The saturation field of a Heisenberg magnet on a graph of five sites and six bonds

Site i has spin sᵢ and spin vector Sᵢ (ħ = 1). When −BΣᵢ Sᵢᶻ is added, the fully polarized state is a ground state exactly when B ≥ B*. Enclose B* for
  (a) H = S₁·S₂ + S₁·S₃ + 2S₂·S₃ + S₂·S₄ + S₃·S₄ + 2S₄·S₅, with spin 5/2 on sites 1, 4 and 5; 1/2 on sites 2 and 3
  (b) H = S₁·S₂ + S₁·S₃ + S₂·S₃ + S₂·S₄ + S₃·S₄ + S₄·S₅, with all spins 1
  (c) H = 2S₁·S₂ + 2S₁·S₃ + 4S₂·S₃ + S₂·S₄ + S₃·S₄ + S₄·S₅, with spin 1/2 on sites 1, 2, 3 and 5; 5/2 on site 4
  (d) H = S₁·S₂ + S₁·S₃ + S₂·S₃ + S₂·S₄ + S₃·S₄ + S₄·S₅, with all spins 1/2

Bounds are rounded outwards (lower ones down, upper ones up). Percentages come from the rounded numbers as printed.

(a) Put nᵢ = sᵢ − Sᵢᶻ ≥ 0 and let J be the couplings. Counted from the polarized state, the energy is Σ Jnᵢnⱼ + Σ (B − Σⱼ Jsⱼ)nᵢ plus the transverse exchange. With |A|² = A†A, that exchange is the cross part of W/2, where
  W = (1/15)|5S₄⁺ + 6S₅⁺|² + (1/3)|3S₂⁺ + 3S₃⁺ + S₄⁺|² + (1/4)|4S₁⁺ + S₂⁺ + S₃⁺|² + (1/108)|27S₂⁺ − 5S₃⁺|² + (176/27)|S₃⁺|².
The rest of W is Σ κᵢSᵢ⁻Sᵢ⁺, and Sᵢ⁻Sᵢ⁺ = nᵢ(2sᵢ + 1 − nᵢ) ≤ 2sᵢnᵢ. Both W and Σ Jnᵢnⱼ are nonnegative and can be dropped. So no number of flips lowers the energy once B ≥ Σⱼ Jsⱼ + κᵢsᵢ at every site:
site | Σⱼ Jsⱼ | κᵢ | field
1 | 1 | 4 | 11
2 | 6 | 3 + 1/4 + 27/4 = 10 | 11
3 | 6 | 3 + 1/4 + 25/108 + 176/27 = 10 | 11
4 | 6 | 5/3 + 1/3 = 2 | 11
5 | 5 | 12/5 | 11
So B* ≤ 11.

One magnon, made by Σ uᵢSᵢ⁻, lowers the energy if B < Σ Jsᵢsⱼ(uᵢ − uⱼ)²/Σ sᵢuᵢ². With u = (0, −3, −3, 6, −5),
  B* ≥ [(5/2)·3² + (5/2)·9² + (25/2)·11²]/[3² + (5/2)·6² + (5/2)·5²] = 3475/323 ≥ 10.7585.

Hence 10.7585 ≤ B* ≤ 11, a gap of 2.2% of the lower bound. Numerically (uncertified) B* ≈ 10.7788, so the upper bound has 92% of the slack.

(b) Now
  W = (1/14)|2S₄⁺ + 7S₅⁺|² + (1/10)|5S₁⁺ + 2S₂⁺ + 2S₃⁺|² + (1/110)|11S₂⁺ + 6S₃⁺ + 10S₄⁺|² + (1/374)|17S₃⁺ + 10S₄⁺|² + (9/238)|S₄⁺|².
It is enough that B reach these fields:
site | Σⱼ Jsⱼ | κᵢ | field
1 | 2 | 5/2 | 9/2
2 | 3 | 2/5 + 11/10 = 3/2 | 9/2
3 | 3 | 2/5 + 18/55 + 17/22 = 3/2 | 9/2
4 | 3 | 2/7 + 10/11 + 50/187 + 9/238 = 3/2 | 9/2
5 | 1 | 7/2 | 9/2
So B* ≤ 9/2.

With u = (3, −4, −4, 6, −2),
  B* ≥ [2·7² + 2·10² + 8²]/[3² + 2·4² + 6² + 2²] = 362/81 ≥ 4.4691.

Hence 4.4691 ≤ B* ≤ 4.5, a gap of 0.69% of the lower bound. Numerically B* ≈ 4.4812, so the upper bound has 61% of the slack.

(c) Now
  W = (1/10)|S₄⁺ + 10S₅⁺|² + (1/11)|11S₁⁺ + 2S₂⁺ + 2S₃⁺|² + (1/230)|10S₂⁺ + 10S₃⁺ + 23S₄⁺|² + (810/253)|S₂⁺ + S₃⁺|².
It is enough that B reach these fields:
site | Σⱼ Jsⱼ | κᵢ | field
1 | 2 | 11 | 15/2
2 | 11/2 | 4/11 + 10/23 + 810/253 = 4 | 15/2
3 | 11/2 | 4/11 + 10/23 + 810/253 = 4 | 15/2
4 | 3/2 | 1/10 + 23/10 = 12/5 | 15/2
5 | 5/2 | 10 | 15/2
So B* ≤ 15/2.

With u = (0, 1, −1, 0, 0),
  B* ≥ [(7/2)·1² + 2²]/[1²] = 15/2 = 7.5. The bounds meet, so B* = 15/2 = 7.5.

(d) Now
  W = (1/14)|2S₄⁺ + 7S₅⁺|² + (1/10)|5S₁⁺ + 2S₂⁺ + 2S₃⁺|² + (1/110)|11S₂⁺ + 6S₃⁺ + 10S₄⁺|² + (1/374)|17S₃⁺ + 10S₄⁺|² + (9/238)|S₄⁺|².
It is enough that B reach these fields:
site | Σⱼ Jsⱼ | κᵢ | field
1 | 1 | 5/2 | 9/4
2 | 3/2 | 2/5 + 11/10 = 3/2 | 9/4
3 | 3/2 | 2/5 + 18/55 + 17/22 = 3/2 | 9/4
4 | 3/2 | 2/7 + 10/11 + 50/187 + 9/238 = 3/2 | 9/4
5 | 1/2 | 7/2 | 9/4
So B* ≤ 9/4.

With u = (3, −4, −4, 6, −2),
  B* ≥ [(1/2)·7² + (1/2)·10² + (1/4)·8²]/[(1/2)·3² + 4² + (1/2)·6² + (1/2)·2²] = 181/81 ≥ 2.2345.

Hence 2.2345 ≤ B* ≤ 2.25, a gap of 0.69% of the lower bound. Numerically B* ≈ 2.2406, so the upper bound has 61% of the slack.